Fermions at fillings 2/7, 1/2 and 3/5 of the lowest Landau level, with V₁ = 1, V₃ = 0.3 and V₅ = 0.3

Spin-polarized fermions on the infinite plane are confined to the lowest Landau level, with ν particles per flux quantum. A pair with relative angular momentum m costs Vₘ, with V₁ = 1, V₃ = 0.3 and V₅ = 0.3, and all others zero. We bound e, the least energy per particle, in this projected model.

Bounds are rounded outwards: lower ones down, and upper ones (the trial states' energies) up. Gaps and percentages come from the printed numbers.

The guiding centres Rⱼ have a structure factor s = ⟨|Σⱼ exp(ik·Rⱼ)|²⟩/N ≥ 0, averaged over angles and without the mean density's peak. Write x = k² and [f] = ∫s f exp(−x/2) dx. A particle has on average aₘ = 2ν − 2(−1)ᵐ + [Lₘ] ≥ 0 partners of relative angular momentum m, with Laguerre's Lₘ(x). The statistics make aₘ = 0 for even m. Pairs of holes can't be negative in number either, so aₘ ≥ 8 − 4/ν for odd m. With U = L₁ + 0.3L₃ + 0.3L₅ = 8/5 − (17/5)x + (39/20)x² − (11/20)x³ + (1/16)x⁴ − (1/400)x⁵, e = ½ΣVₘaₘ = 1.6ν + 1.6 + [U]/2. Since s ≥ 0, any W ≤ U has [W] ≤ [U]. A certificate is a W whose moment the constraints bound from below. Interval arithmetic proves each inequality for all x > 0.

Those are the pair constraints. For three-fermion operators O, ⟨O†O + OO†⟩ ≥ 0 gives matrix conditions on the same unknowns. T2 is for a pair with odd m and a hole with angular momentum j about it, up to some m + j. Its diagonal is aₘ/4 + [ψ] ≥ 1, where ψ = 2(i!/(i + l)!) xˡ Lᵢ⁽ˡ⁾(x)² exp(−x/2), i = min(m, j) and l = |m − j|. T1 is for three particles, up to some total angular momentum, and starts with 3a₁ + a₃ ≥ 16 − 16/(3ν).

ν = 2/7. Use T2 for m = 3 and j = 3, with ψ = 2(1 − 3x + (3/2)x² − (1/6)x³)² exp(−x/2).
W = −1.0769L₀ + 0.3296L₁ − 0.4814L₂ + 0.02665L₃ − 0.1989L₄ + 0.1944L₅ − 0.0403L₆ + 0.1066ψ = −1.24685 + 0.61865x − 0.25535x²/2 − 0.36905x³/6 + 0.1686x⁴/24 + 0.0474x⁵/120 − 0.0403x⁶/720 + 0.1066ψ ≤ U

x | 0.5 | 1 | 1.9 | 4 | 5.6 | 8.1 | 15
U | 0.323 | −0.340 | −0.840 | −2.560 | −5.179 | −8.421 | −201
W | −0.973 | −0.753 | −0.840 | −2.621 | −5.180 | −8.423 | −202

So [W] = −4.5897 + 2.4937ν + 0.3296a₁ + 0.1944a₅ + 0.1066(a₃/4 + [ψ] − 1), and e ≥ 72/35 − 54281/28000 = 3319/28000.

ν = 1/2. Use T2 for m = 5 and j = 3, with ψ = (1/10)x²(10 − 10x + (5/2)x² − (1/6)x³)² exp(−x/2). The optimum with pair constraints alone violates it, with a₅/4 + [ψ] = 0.374.
W = −1.63L₀ − 0.93L₂ − 0.38L₄ + 0.025L₅ − 0.12L₆ + 0.1ψ = −3.035 + 3.975x − 4.76x²/2 + 3.67x³/6 − 2.055x⁴/24 + 0.695x⁵/120 − 0.12x⁶/720 + 0.1ψ ≤ U

x | 0.5 | 1 | 2 | 5.2 | 7 | 10 | 17.7
U | 0.323 | −0.340 | −0.880 | −4.494 | −7.255 | −12.40 | −706
W | −1.510 | −0.875 | −0.881 | −4.501 | −9.461 | −33.07 | −711

So [W] = −6.07 + 6.07ν + 0.1(a₅/4 + [ψ] − 1), and e ≥ 2.4 − 1.5175 = 0.8825.

ν = 3/5. Take W = U.

So [W] = −184/75 + 0.1(a₁ − 4/3) + 0.3(a₅ − 4/3) + 0.3(3a₁ + a₃ − 64/9), and e ≥ 2.56 − 92/75 = 4/3.

Upper bounds come from Hartree–Fock states. Uniform occupation gives 2νΣVₘ, and each density wave adds its direct energy less its exchange. Laughlin's 1/p state has aₘ = 0 for m < p, so its energy is at most the largest that the constraints then allow.

State | ν = 2/7 | ν = 1/2 | ν = 3/5
uniform occupation | 0.915 | 1.600 | 1.920
stripes | 0.537 (period 5.2) | 1.317 (period 3) | 1.701 (period 3)
triangular Wigner crystal | 0.471 | 1.273 | 1.675 (of holes)
triangular crystal of 2-particle bubbles | 0.616 | 1.315 | 1.699 (of holes)
triangular crystal of 3-particle bubbles | 0.853 | 1.338 | 1.767 (of holes)
Laughlin fluid | 0.814 (1/3 with quasiholes) | – | –
domains of Laughlin's 1/3 and 2/3 | – | 1.608 | 1.874

Optimized lower bounds follow, first from the pair constraints up to a given m, and last with one group of them left out.

Constraints | ν = 2/7 | ν = 1/2 | ν = 3/5 | Time
m ≤ 5 | 0 | 0.646 | 1.237 | 0.02 s
m ≤ 7 | 0.100 | 0.878 | 1.377 | 0.02 s
m ≤ 11 | 0.113 | 0.890 | 1.379 | 0.04 s
m ≤ 15 | 0.127 | 0.908 | 1.390 | 0.06 s
m ≤ 19 | 0.129 | 0.912 | 1.394 | 0.09 s
pairs and T1 to 15 | 0.129 | 1.071 | 1.453 | 0.2 s
pairs and T2 to 4 | 0.129 | 0.912 | 1.394 | 0.1 s
pairs and T2 to 10 | 0.163 | 1.007 | 1.447 | 0.4 s
pairs and T1 to 15 and T2 to 16 | 0.224 | 1.099 | 1.510 | 1.3 s
m ≤ 19 without aₘ ≥ 0 | −0.093 | 0.895 | 1.394 | –
m ≤ 19 without hole pairs | – | – | 1.358 | –

With gaps relative to the best trial energy:
At ν = 2/7, 0.224 ≤ e ≤ 0.471 (52%); T1 and T2 close 28% of the gap that pairs leave.
At ν = 1/2, 1.099 ≤ e ≤ 1.273 (14%); T1 and T2 close 52% of the gap that pairs leave.
At ν = 3/5, 1.510 ≤ e ≤ 1.675 (9.9%); T1 and T2 close 41% of the gap that pairs leave.

The first amplitudes at the relaxations' optima are uncertified, and 0 means under 0.0005.

m | 1 | 3 | 5 | 7
ν = 2/7: aₘ with pair constraints | 0 | 0.87 | 0 | 5.47
with T1 and T2 | 0 | 1.49 | 0 | 2.54
in the best trial state | 0.13 | 0.91 | 1.78 | 1.75
ν = 1/2: aₘ with pair constraints | 0.46 | 4.24 | 0.31 | 1.02
with T1 and T2 | 0.87 | 2.88 | 1.54 | 2.22
in the best trial state | 1.17 | 2.58 | 1.99 | 1.50
ν = 3/5: aₘ with pair constraints | 1.33 | 3.52 | 1.33 | 3.22
with T1 and T2 | 1.57 | 3.11 | 1.72 | 2.53
in the best trial state | 1.72 | 2.68 | 2.74 | 2.19